Exactly solvable pieces for the spin-5/2 Heisenberg model on the plaquette square lattice, J = (1, 1/2)

Spins 5/2 sit on the infinite plaquette square lattice. Its 2D cell has four sites (A1 to A4), and A2(0,−1) is A2 shifted by (0,−1) cells. Each cell's eight bonds form two symmetry classes:
class 1, J₁ = 1: A1–A2, A1–A4, A2–A3, A3–A4 (making squares)
class 2, J₂ = 1/2: A1–A2(0,−1), A1–A4(−1,0), A2–A3(−1,0), A3–A4(0,1) (making squares)
H = Σ J Sᵢ·Sⱼ counts each bond once, with ħ = 1. Bound the ground-state energy per site, e.

Decimal bounds are rounded outwards (lower ones down, upper ones up). Gaps and percentages come from the printed numbers.

Let cₖ be the mean of ⟨S·S⟩ over class k. The classes have 1 and 1 bonds per site, so e = c₁ + (1/2)c₂. An operator inequality on a small piece, averaged over its symmetry copies, constrains c₁ and c₂ in any state. Minimizing e under such constraints gives a lower bound. A piece's sites are numbered as listed, and a sum of spins shares its letter with its quantum number.

Single bonds allow −35/4 ≤ c₁, c₂ ≤ 25/4, so e ≥ −105/8, with the optimum c = (−35/4, −35/4).

Stars.
(a) On the three-arm star {A1, A2, A4, A2(0,−1)}, K = S₂+S₃+S₄ and T = S₁+K give S₁·K = (1/2)T(T+1) − (1/2)K(K+1) − 35/8, with minimum −85/4 at (K, T) = (15/2, 5) (next −75/4 at (13/2, 4), then −65/4 at (11/2, 3)). Its bonds 1–2, 1–3 (class 1) and 1–4 (class 2) give 2c₁ + c₂ ≥ −85/4, which the last optimum's −105/4 violates.
By (a), e = (1/2)(2c₁ + c₂) ≥ −85/8, now at c = (−15/2, −25/4).

Complete multipartite pieces.
(b) On the square {A1, A3, A2, A4} (opposite corners first), K = S₁+S₂, L = S₃+S₄ and T = K+L give K·L = (1/2)T(T+1) − (1/2)L(L+1) − (1/2)K(K+1), with minimum −30 at (K, L, T) = (5, 5, 0) (next −29 at (5, 5, 1)). Its four bonds of class 1 give 4c₁ ≥ −30, which the last optimum's −30 just meets.
They gain nothing, as c = (−15/2, −25/4) still satisfies all 3 inequalities kept for these pieces. The others are 2c₁ + 2c₂ ≥ −30, from equal weights on the square {A1, A3(−1,0), A2, A4(−1,0)} (opposite corners first); and 4c₂ ≥ −30, from equal weights on the square {A1, A3(−1,−1), A2(0,−1), A4(−1,0)} (opposite corners first).

Trial states give upper bounds.
Put A2 and A4 down and A1 and A3 up in every cell. Then 4 of 4 and 4 of 4 bonds are antiparallel, so c = (−25/4, −25/4) and e ≤ −75/8 = −9.375.
On each antiparallel bond, with i up and j down, now apply exp(−2iθ SˣᵢSʸⱼ), and write s = sin θ, u = cos θ. These gates commute, and a partner of spin S shortens a site's mean spin by u^(2S). Summing 2S over a site's partners gives m = 20. With g = uᵐ⁻¹, a gated bond's ⟨S·S⟩ is multiplied by gᵢgⱼ + s(gᵢ + gⱼ):
  c₁ = −(25/4)u³⁸ − (25/2)su¹⁹
  c₂ = −(25/4)u³⁸ − (25/2)su¹⁹
At s = 0.05, c ≈ (−6.5700, −6.5700) and e ≤ −9.8550.
Or isolate the square {A1, A3, A2, A4}, repeated in every cell. Rotation-averaged ground states make all other bonds vanish. On {A1, A3, A2, A4}, the levels are those of (b). So e ≤ (−30)/4 = −15/2 = −7.5.

Each row keeps the pieces above it, except in the last column. Gaps run from the exact fractions above to the −9.8550 of the gated state, relative to its magnitude.
pieces added | inequalities kept for these pieces (the strongest for each left side) | e ≥ | gap | e ≥ from these and single bonds
single bonds | 4 | −13.1250 | 33% | −13.1250
stars | 5 | −10.6250 | 7.8% | −10.6250
complete multipartite pieces | 3 | −10.6250 | 7.8% | −11.2500
The last column also rests on:
  for complete multipartite pieces, e = (1/8)(4c₁) + (1/4)(2c₁ + 2c₂) ≥ −15/4 − 15/2 = −45/4
Of the inequalities kept in all rows together, four aren't printed above, as no bound in the table needs them.

So −10.6250 ≤ e ≤ −9.8550. With e ≤ −9.8550, single bonds and the lettered inequalities force −7.500 ≤ c₁ ≤ −5.480; c₂ ≤ −4.710.

Varying J₂ alone also uses:
  c₁ + 2c₂ ≥ −85/4, from equal weights on the three-arm star {A1, A2, A2(0,−1), A4(−1,0)}
  2c₁ + 2c₂ ≥ −55/2, from equal weights on the four-arm star {A1, A2, A4, A2(0,−1), A4(−1,0)}
The bound is then a broken line:
J₂ | optimal c | e ≥
0 to 1 | (−15/2, −25/4) | −15/2 − (25/4)J₂
1 to 2 | (−25/4, −15/2) | −25/4 − (15/2)J₂